Casimir inequalities for a spin-½ Heisenberg strip with five sites, two pentagons and one hexagon per cell

Each cell n ∈ ℤ has spins aₙ, bₙ, cₙ, dₙ and fₙ of length ½ (ħ = 1), and

H = Σₙ [aₙ·bₙ + 2 (aₙ·cₙ + cₙ·aₙ₊₁) + aₙ·dₙ + fₙ·aₙ₊₁ + bₙ·fₙ + dₙ·bₙ₊₁].

Bound the ground-state energy per cell, e, in exact rationals by adding angular momenta.

Bounds and percentage ranges are rounded outwards (lower ends down, upper ends up), but a fraction's decimal after ≈ is rounded to the nearest. The gap and percentages come from the printed bounds.

Averaged over n, let x = ⟨aₙ·bₙ⟩, y = ⟨aₙ·cₙ + cₙ·aₙ₊₁⟩/2, z = ⟨aₙ·dₙ + fₙ·aₙ₊₁⟩/2 and u = ⟨bₙ·fₙ + dₙ·bₙ₊₁⟩/2, so that e = x + 4y + 2z + 2u. A block here is two groups of spins, with one coupling inside each and one between them. The pairs in a group of total length A add up to [A(A + 1) − Σs(s + 1)]/2, and groups of lengths A ≥ B have a scalar product in [−B(A + 1), AB]. A block's lowest level, averaged over its images under the lattice's symmetries, is a linear inequality on the means, and a linear program combines these.

Single bonds give x ≥ −3/4, y ≥ −3/4, z ≥ −3/4 and u ≥ −3/4, so e ≥ −3/4 − 3 − 3/2 − 3/2 = −27/4 = −6.75.

Blocks of three spins:
- a₁·(b₁ + c₁) ≥ −½×(1 + 1), so x + y ≥ −1 (the last optimum had −3/2).
- c₁·(a₁ + a₂) ≥ −½×(1 + 1), so y ≥ −1/2 (was −3/4).
- a₂·(f₁ + d₂) ≥ −½×(1 + 1), so z ≥ −1/2 (was −3/4).
- b₂·(d₁ + f₂) ≥ −½×(1 + 1), so u ≥ −1/2 (was −3/4).
Then e = (x + y) + 3y + 2z + 2u ≥ −1 − 3/2 − 1 − 1 = −9/2 = −4.5. An optimal point is x = −1/2, y = −1/2, z = −1/2, u = −1/2.

Blocks of four spins:
- b₂·(d₁ + a₂ + f₂) ≥ −½×(3/2 + 1), so x + 2u ≥ −5/4 (was −3/2).
- a₂·(c₁ + f₁ + c₂) ≥ −½×(3/2 + 1), so 2y + z ≥ −5/4 (was −3/2).
Then e = (x + 2u) + 2(2y + z) ≥ −5/4 − 5/2 = −15/4 = −3.75. An optimal point is x = −5/12, y = −5/12, z = −5/12, u = −5/12. Such blocks of five or six gain nothing in x, y, z and u alone.

Bring in the uncoupled p = ⟨bₙ·cₙ + cₙ·bₙ₊₁⟩/2, q = ⟨cₙ·dₙ + cₙ·fₙ⟩/2 and r = ⟨cₙ·cₙ₊₁⟩, which must cancel in the end:
- With c₁ + b₂ + c₂ of length ½ or 3/2, 3 a₂·(c₁ + b₂ + c₂) + c₁·b₂ + c₁·c₂ + b₂·c₂ is at least −9/4 − 3/4 = −3 or −15/4 + 3/4 = −3, so 3x + 6y + 2p + r ≥ −3.
- a₂·(c₁ + f₁ + c₂ + d₂) ≥ −½×(2 + 1), so y + z ≥ −3/4 (was −5/6).
- (a₁ + c₁ + d₁)² ≥ 3/4 (spin ½ or more) puts its three pairs' sum at or above (3/4 − 3×3/4)/2, so y + z + q ≥ −3/4.
- With b₁ + f₁ of length 0 or 1, −2 c₁·(b₁ + f₁) + b₁·f₁ is at least 0 − 3/4 = −3/4 or −1 + 1/4 = −3/4, so u − 2p − 2q ≥ −3/4.
- c₁·c₂ ≤ ½×½, so r ≤ 1/4.
Then e = (1/3)(3x + 6y + 2p + r) + (4/3)(y + z) + (2/3)(y + z + q) + (5/3)u + (1/3)(u − 2p − 2q) − (1/3)r ≥ −1 − 1 − 1/2 − 5/6 − 1/4 − 1/12 = −11/3 ≈ −3.6667. An optimal point is x = −1/4, y = −11/24, z = −7/24, u = −1/2, p = 1/8, q = 0, r = 1/4.

Bring in the uncoupled t = ⟨cₙ·dₙ₊₁ + fₙ·cₙ₊₁⟩/2, which must cancel in the end:
- With c₁ + f₁ + c₂ of length ½ or 3/2, 3 a₂·(c₁ + f₁ + c₂) + c₁·f₁ + c₁·c₂ + f₁·c₂ is at least −9/4 − 3/4 = −3 or −15/4 + 3/4 = −3, so 6y + 3z + q + r + t ≥ −3.
- With c₁ + f₁ of length 0 or 1, −2 c₂·(c₁ + f₁) + c₁·f₁ is at least 0 − 3/4 = −3/4 or −1 + 1/4 = −3/4, so q − 2r − 2t ≥ −3/4.
Then e = (1/5)(3x + 6y + 2p + r) + (2/5)(x + 2u) + (6/5)(y + z) + (4/15)(6y + 3z + q + r + t) + u + (1/5)(u − 2p − 2q) + (2/15)(q − 2r − 2t) − (1/5)r ≥ −3/5 − 1/2 − 9/10 − 4/5 − 1/2 − 3/20 − 1/10 − 1/20 = −18/5 = −3.6. An optimal point is x = −1/4, y = −17/40, z = −13/40, u = −1/2, p = 1/40, q = 1/10, r = 1/4, t = 7/40.

All two-group blocks of up to six among seven consecutive spins (ordered a₁, b₁, c₁, d₁, f₁, a₂, …), with 20 unknowns, give e ≥ −3.4698 from 15 inequalities, a separate certificate that is not printed. The uncoupled p, q, r and t were picked with hindsight, by trying subsets of the means in this program's certificate.

From above, take products of blocks in which two groups at full length are coupled to their least total spin. The projection theorem gives the moments, and a bond between blocks has their product. Periods of 1 and 2 cells were searched.
- Single spins, repeated every cell: point a₁, b₁ up and c₁, d₁, f₁ down. Then x = 1/4, y = −1/4, z = −1/4 and u = −1/4, so e ≤ −7/4 = −1.75.
- Pairs, repeated every cell: couple a₁ with c₁ to a singlet, so that ⟨a₁·c₁⟩ = −3/4; likewise d₁ with b₂; point f₁ up. Then x = 0, y = (−3/4 + 0)/2 = −3/8, z = 0 and u = (0 − 3/4)/2 = −3/8, so e ≤ −9/4 = −2.25.
- Up to five spins, repeated every cell: couple a₁ with c₁ to a singlet, so that ⟨a₁·c₁⟩ = −3/4; couple d₁ + f₂ (spin 1) with b₂ to total spin ½, pointing up, so that, for example, ⟨d₁·b₂⟩ = −1/2, ⟨dᶻ₁⟩ = 1/3 and ⟨bᶻ₂⟩ = −1/6. Then x = 0, y = (−3/4 + 0)/2 = −3/8, z = 0 and u = −1/2, so e ≤ −5/2 = −2.5.

Numerically, locally translation-invariant density matrices on 11 spins certify e ≥ −3.141 (0.8 s for the best cluster tried), and a matrix-product state of bond dimension 32 certifies e ≤ −3.042 (0.9 s). The gap between the rational bounds −3.4698 (from all two-group blocks) and −5/2 is 0.970, about 32% of |e| ≈ 3.042. By the numerical bounds, the rational lower bound's own error is 33 to 45% of that gap.

The matrix-product state has x = −0.001, y = −0.406, z = −0.221, u = −0.487, p = −0.049, q = 0.121, r = 0.189 and t = 0.140 (uncertified). Its excess over −18/5 is the sum of each inequality's slack times its multiplier:

inequality | slack | multiplier | product
3x + 6y + 2p + r ≥ −3 | 0.652 | 1/5 | 0.130
x + 2u ≥ −5/4 | 0.275 | 2/5 | 0.110
y + z ≥ −3/4 | 0.123 | 6/5 | 0.148
6y + 3z + q + r + t ≥ −3 | 0.351 | 4/15 | 0.094
u ≥ −1/2 | 0.013 | 1 | 0.013
u − 2p − 2q ≥ −3/4 | 0.119 | 1/5 | 0.024
q − 2r − 2t ≥ −3/4 | 0.213 | 2/15 | 0.028
r ≤ 1/4 | 0.061 | 1/5 | 0.012

These products, from the rounded means, add up to 0.559.

With coupling J on the x, z and u bonds, e = Jx + 4y + 2Jz + 2Ju. Leaving out the uncoupled pairs, the inequalities above give:

J | optimal x, y, z, u | e ≥
0 to 2 | −1/4, −1/2, −1/4, −1/2 | −2 − (7/4)J
2 to 8 | −1/4, −1/4, −1/2, −1/2 | −1 − (9/4)J